The transverse-field Ising model on an 8-site fragment of the face-centred cubic lattice, at Γ = 1

With Pauli matrices on 8 sites, H = C − Γ Σ Xᵢ and C = Σ J ZᵢZⱼ over 12 bonds:
J = −1 on 1–2, 1–4, 2–4, 2–5, 2–6, 3–6, 4–5, 4–7, 5–6, 5–7, 6–7, 7–8
Bound the lowest energy E₀.

Bounds are rounded outwards (lower ones down, upper ones up), and the values g(b) are rounded down before they are summed. Errors come from the printed bounds.

C is least, −12, in 2 configurations, such as all up. So −12 − 8×1 = −20 ≤ E₀ ≤ −12. Give each site half of its bonds' energy, of size at most ½Σ|J|. Xᵢ anticommutes with that, so E₀ ≥ −2×√(1² + 0.5²) − √(1² + 1²) − 5×√(1² + 2²) ≥ −14.831.

No off-diagonal element is positive, so E₀ ≥ min Hψ/ψ over configurations, for any ψ > 0 (Barta). Take ψ = r^(C/2) with r = 0.64. If flipping site i raises C by 2bᵢ, then Hψ/ψ = Σ g(bᵢ) with g(b) = −b/2 − 0.64ᵇ, which is at least −2.168 at b = 4, −1.41 at 2, −1.14 at 1, −1 at 0, −1.063 at −1, −1.442 at −2, −3.961 at −4. The worst configuration at each value of C:
C | configurations | down spins of the worst | Hψ/ψ
−12 | 2 | {} | 5g(4) + g(2) + 2g(1) ≥ −14.53
−10 | 4 | {3} | 4g(4) + 2g(2) + g(1) + g(−1) ≥ −13.695
−8 | 4 | {1} | 3g(4) + 2g(2) + 2g(1) + g(−2) ≥ −13.046
−6 | 8 | {1,3} | 2g(4) + 3g(2) + g(1) + g(−1) + g(−2) ≥ −12.211
−4 | 24 | {6} | g(4) + 4g(2) + g(1) + g(−1) + g(−4) ≥ −13.972
−2 | 48 | {3,7} | g(4) + 3g(2) + g(0) + 2g(−1) + g(−4) ≥ −13.485
0 | 60 | {1,6} | 3g(2) + g(1) + g(0) + g(−1) + g(−2) + g(−4) ≥ −12.836
2 | 56 | {1,3,7} | 2g(2) + 2g(0) + 2g(−1) + g(−2) + g(−4) ≥ −12.349
4 | 38 | {4,6} | g(1) + 4g(0) + g(−1) + 2g(−4) ≥ −14.125
6 | 12 | {2,3,7} | 3g(0) + 2g(−1) + g(−2) + 2g(−4) ≥ −14.49
So Barta's bound is E₀ ≥ −14.53.

The eigenvector certifies −13.73892 ≤ E₀ ≤ −13.73891. It has mean X ≈ 0.41, and weight ≈ 0.61 on the 2 minima of C. Optimized Barta and Rayleigh bounds, with sizes counted after symmetry, and errors from that upper end relative to the 1.73891 that it gains below −12:
  log ψ ∝ C (1 parameter): −14.525 (45%) and −13.524 (12%)
  a weight per bond (7 parameters): −14.218 (28%) and −13.541 (11%)
  + ZᵢZⱼ at distance 2 (13 parameters): −13.940 (12%) and −13.681 (3.3%)
  + all ZᵢZⱼ (16 parameters): −13.891 (8.7%) and −13.689 (2.9%)
  + any function of each bᵢ (22 parameters): −13.774 (2.0%) and −13.7339 (0.29%)
Minimizing ⟨H⟩ subject only to ⟨O†O⟩ ≥ 0 needs no enumeration. It gives −13.941 (12%; 53 moments) with O spanned by 1 and single Paulis, −13.941 (12%; 107 moments) with bond ZZ too and −13.7483 (0.54%; 538 moments, 0.3 s) with all bond strings.

The two simple lower bounds at other fields, each retuned:
Γ | anticommutation ≥ | r | Barta ≥ | E₀ ≤
0.25 | −12.23 | 0.43 | −12.32 | −12.11
3 | −27.28 | 0.8386 | −26.56 | −25.35
10 | −81.07 | 0.9498 | −80.72 | −80.32